The transverse-field Ising model on a 14-site fragment of the simple cubic lattice, at Γ = 2

With Pauli matrices on 14 sites, H = C − Γ Σ Xᵢ and C = Σ J ZᵢZⱼ over 21 bonds:
J = 1 on 1–3, 1–7, 2–3, 2–9, 3–4, 3–5, 3–10, 4–11, 5–13, 6–7, 6–9, 7–8, 7–10, 8–11, 9–10, 9–12, 10–11, 10–13, 11–14, 12–13, 13–14
Bound the lowest energy E₀.

Bounds are rounded outwards (lower ones down, upper ones up), and the values g(b) are rounded down before they are summed. Errors come from the printed bounds.

C is least, −21, in 2 configurations, such as {3,7,9,11,13} down. So −21 − 14×2 = −49 ≤ E₀ ≤ −28, the energy with every X = 1. Give each site half of its bonds' energy, of size at most ½Σ|J|. Xᵢ anticommutes with that, so E₀ ≥ −8×√(2² + 1²) − 4×√(2² + 2²) − 2×√(2² + 2.5²) ≥ −35.606.

No off-diagonal element is positive, so E₀ ≥ min Hψ/ψ over configurations, for any ψ > 0 (Barta). Take ψ = r^(C/2) with r = 0.8. If flipping site i raises C by 2bᵢ, then Hψ/ψ = Σ g(bᵢ) with g(b) = −b/2 − 2×0.8ᵇ, which is at least −3.156 at b = 5, −2.82 at 4, −2.524 at 3, −2.28 at 2, −2.1 at 1, −2 at 0, −2 at −1, −2.125 at −2, −2.407 at −3, −2.883 at −4, −3.604 at −5. The worst configuration at each value of C:
C | configurations | down spins of the worst | Hψ/ψ
−21 | 2 | {3,7,9,11,13} | 2g(5) + 4g(4) + 8g(2) ≥ −35.832
−17 | 16 | {1,2,4,5,6,8,10,12} | 2g(5) + 2g(4) + 9g(2) + g(−2) ≥ −34.597
−13 | 120 | {3,7,9,11} | g(5) + 3g(4) + g(3) + 5g(2) + 3g(0) + g(−4) ≥ −34.423
−11 | 34 | {7,9,11,13} | 4g(4) + g(3) + 4g(2) + 4g(0) + g(−5) ≥ −34.528
−9 | 560 | {3,6,7,9,11} | g(5) + g(4) + g(3) + 6g(2) + 3g(0) + g(−2) + g(−4) ≥ −33.188
−7 | 592 | {1…6,8,10,12} | 2g(4) + g(3) + 5g(2) + 4g(0) + g(−2) + g(−5) ≥ −33.293
−5 | 1836 | {3,7,9} | g(5) + 2g(4) + 3g(2) + g(1) + 4g(0) + g(−2) + 2g(−4) ≥ −33.627
−3 | 2104 | {7,9,11} | 3g(4) + 2g(2) + g(1) + 5g(0) + g(−2) + g(−4) + g(−5) ≥ −33.732
−1 | 2928 | {3,6,7,9} | g(5) + 4g(2) + g(1) + 4g(0) + 2g(−2) + 2g(−4) ≥ −32.392
1 | 2928 | {1,2,4,6,8} | 6g(2) + g(1) + 2g(0) + 3g(−2) + g(−4) + g(−5) ≥ −32.642
3 | 2104 | {3,7} | g(5) + g(4) + g(2) + 5g(0) + g(−1) + 2g(−2) + 3g(−4) ≥ −33.155
5 | 1836 | {7,9} | 2g(4) + g(2) + 4g(0) + g(−1) + 3g(−2) + 2g(−4) + g(−5) ≥ −33.665
7 | 592 | {3,6} | g(5) + g(2) + 4g(0) + 5g(−2) + g(−3) + 2g(−4) ≥ −32.234
9 | 560 | {6,8,12} | 3g(2) + 2g(0) + 7g(−2) + 2g(−5) ≥ −32.923
11 | 34 | {3} | g(5) + 4g(0) + 4g(−2) + g(−3) + 4g(−4) ≥ −33.595
13 | 120 | {7} | g(4) + 3g(0) + 5g(−2) + g(−3) + 3g(−4) + g(−5) ≥ −34.105
17 | 16 | {6} | g(2) + 9g(−2) + 2g(−4) + 2g(−5) ≥ −34.379
21 | 2 | {} | 8g(−2) + 4g(−4) + 2g(−5) ≥ −35.74
So Barta's bound is E₀ ≥ −35.832.

The eigenvector certifies −31.60164 ≤ E₀ ≤ −31.60163. It has mean X ≈ 0.77, and weight ≈ 0.086 on the 2 minima of C. Optimized Barta and Rayleigh bounds, with sizes counted after symmetry, and errors from that upper end relative to the 3.60163 that it gains below −28:
  log ψ ∝ C (1 parameter): −35.812 (117%) and −31.133 (13%)
  a weight per bond (5 parameters): −35.509 (108%) and −31.160 (12%)
  + ZᵢZⱼ at distance 2 (14 parameters, 0.3 s): −32.900 (36%) and −31.504 (2.7%)
  + all ZᵢZⱼ (20 parameters, 0.2 s): −32.370 (21%) and −31.555 (1.3%)
  + any function of each bᵢ (28 parameters, 0.4 s): −31.997 (11%) and −31.581 (0.57%)
Minimizing ⟨H⟩ subject only to ⟨O†O⟩ ≥ 0 needs no enumeration. It gives −32.142 (15%; 65 moments) with O spanned by 1 and single Paulis, −32.142 (15%; 128 moments) with bond ZZ too and −31.690 (2.5%; 752 moments, 1 s) with all bond strings.

The two simple lower bounds at other fields, each retuned:
Γ | anticommutation ≥ | r | Barta ≥ | E₀ ≤
0.25 | −21.34 | 0.493 | −21.56 | −21.16
1 | −25.65 | 0.691 | −26.05 | −23.66
3 | −47.54 | 0.8542 | −47.63 | −43.94
10 | −141.81 | 0.9515 | −141.82 | −140.52